Where the heavier nuclei go in He₂H₃⁶⁺ as a piece of the triangular lattice

Sites 1–5 are fixed in the xy plane at (0,0), (0,2), (1,1), (2,0) and (2,2), with x in units of 0.8 and y in units of 0.8√3. Arrangement I has He on 1 and 2; II has He on 1 and 3; III has He on 1 and 4; IV has He on 1 and 5. The other sites hold protons. An electron in ℝ³ has H = −½Δ − Σ Zᵢ/rᵢ in atomic units, Zᵢ being the 5 charges and rᵢ its distances to them. How do I, II, III and IV rank by the ground energy E, and by E + U with the nuclear repulsion U?

Bounds are rounded outwards (lower ones down, upper ones up). Differences and the percentage come from the printed bounds.

First, each one's point group, its repulsion, and the upper bound from an atomic orbital exp(−Zᵢrᵢ) on the best site:
I (C₂v): U = 10/1.6 + 5/√7.68 + 4/3.2 is in [9.30421, 9.30422]. Site 1 feels the potential 2/1.6 + 2/2.77 + 1/3.2 ≈ 2.28, and gives E ≤ −4.27.
II (Cs): U = 13/1.6 + 3/√7.68 + 3/3.2 is in [10.14503, 10.14504]. Site 3 feels the potential 5/1.6 ≈ 3.13, and gives E ≤ −5.10.
III (C₂v): U = 11/1.6 + 4/√7.68 + 4/3.2 is in [9.56837, 9.56838]. Site 1 feels the potential 3/1.6 + 1/2.77 + 1/3.2 ≈ 2.55, and gives E ≤ −4.53.
IV (C₂h): U = 10/1.6 + 4/√7.68 + 5/3.2 is in [9.25587, 9.25588]. Site 1 feels the potential 2/1.6 + 1/2.77 + 2/3.2 ≈ 2.24, and gives E ≤ −4.22.

By Lieb's monotonicity theorem, E can't fall if none of the 10 distances shrinks. No matching of equal nuclei does that for any two of I, II, III and IV.

Write E = −k²/2. Relative to −½Δ + k²/2, each k/rᵢ has the eigenvalue 1/n on the nth shell of Sturmians (hydrogen orbitals with exponent k) about its site. Raising these to 1/(N+1) past shell N can only strengthen the attraction, and dropping them only weaken it, so finite matrices enclose E (Birman–Schwinger). The table has these enclosures, and how many of the 6 pairs they order.
N | I | II | III | IV | by E | by E+U | time
2 | [−6.75, −2.96] | [−6.86, −3.43] | [−6.85, −3.34] | [−6.75, −2.93] | 0 | 0 | 40 ms
4 | [−4.95, −4.12] | [−5.44, −4.82] | [−5.29, −4.40] | [−4.92, −4.06] | 0 | 0 | 50 ms
6 | [−4.66, −4.42] | [−5.30, −5.13] | [−5.04, −4.78] | [−4.62, −4.37] | 5 | 1 | 0.1 s
8 | [−4.60, −4.49] | [−5.258, −5.183] | [−4.99, −4.87] | [−4.56, −4.44] | 5 | 4 | 0.4 s
11 | [−4.573, −4.526] | [−5.241, −5.208] | [−4.962, −4.914] | [−4.525, −4.477] | 6 | 5 | 2.0 s

N = 11 leaves open I/IV in E + U. The ground state is invariant under its point group, and the same shells give a floor ρ under the second invariant level. So an invariant Gaussian trial function with variance σ² has Temple's E ≥ ⟨H⟩ − σ²/(ρ − ⟨H⟩).
I: 224 functions (5.7 s) give E ≤ ⟨H⟩ ≤ −4.554808 and σ² ≤ 0.000144; with ρ = −3.45, E(I) ≥ −4.554808 − 0.000144/1.104808 ≥ −4.55494.
IV: 214 functions (4.9 s) give E ≤ ⟨H⟩ ≤ −4.505927 and σ² ≤ 0.000197; with ρ = −3.41, E(IV) ≥ −4.505927 − 0.000197/1.095927 ≥ −4.50611.

With the best bounds above, the differences in E are III − II in [0.246, 0.327], I − III in [0.359, 0.408] and IV − I in [0.04869, 0.04902]. So II < III < I < IV. The widest enclosure is 6.8% of the least difference between II and IV, 0.70189. The differences in E + U are I − III in [0.094, 0.144], IV − I in [0.00034, 0.00069] and II − IV in [0.154, 0.188]. So III < I < IV < II. I beats IV, III beats I and III beats IV in spite of more repulsion.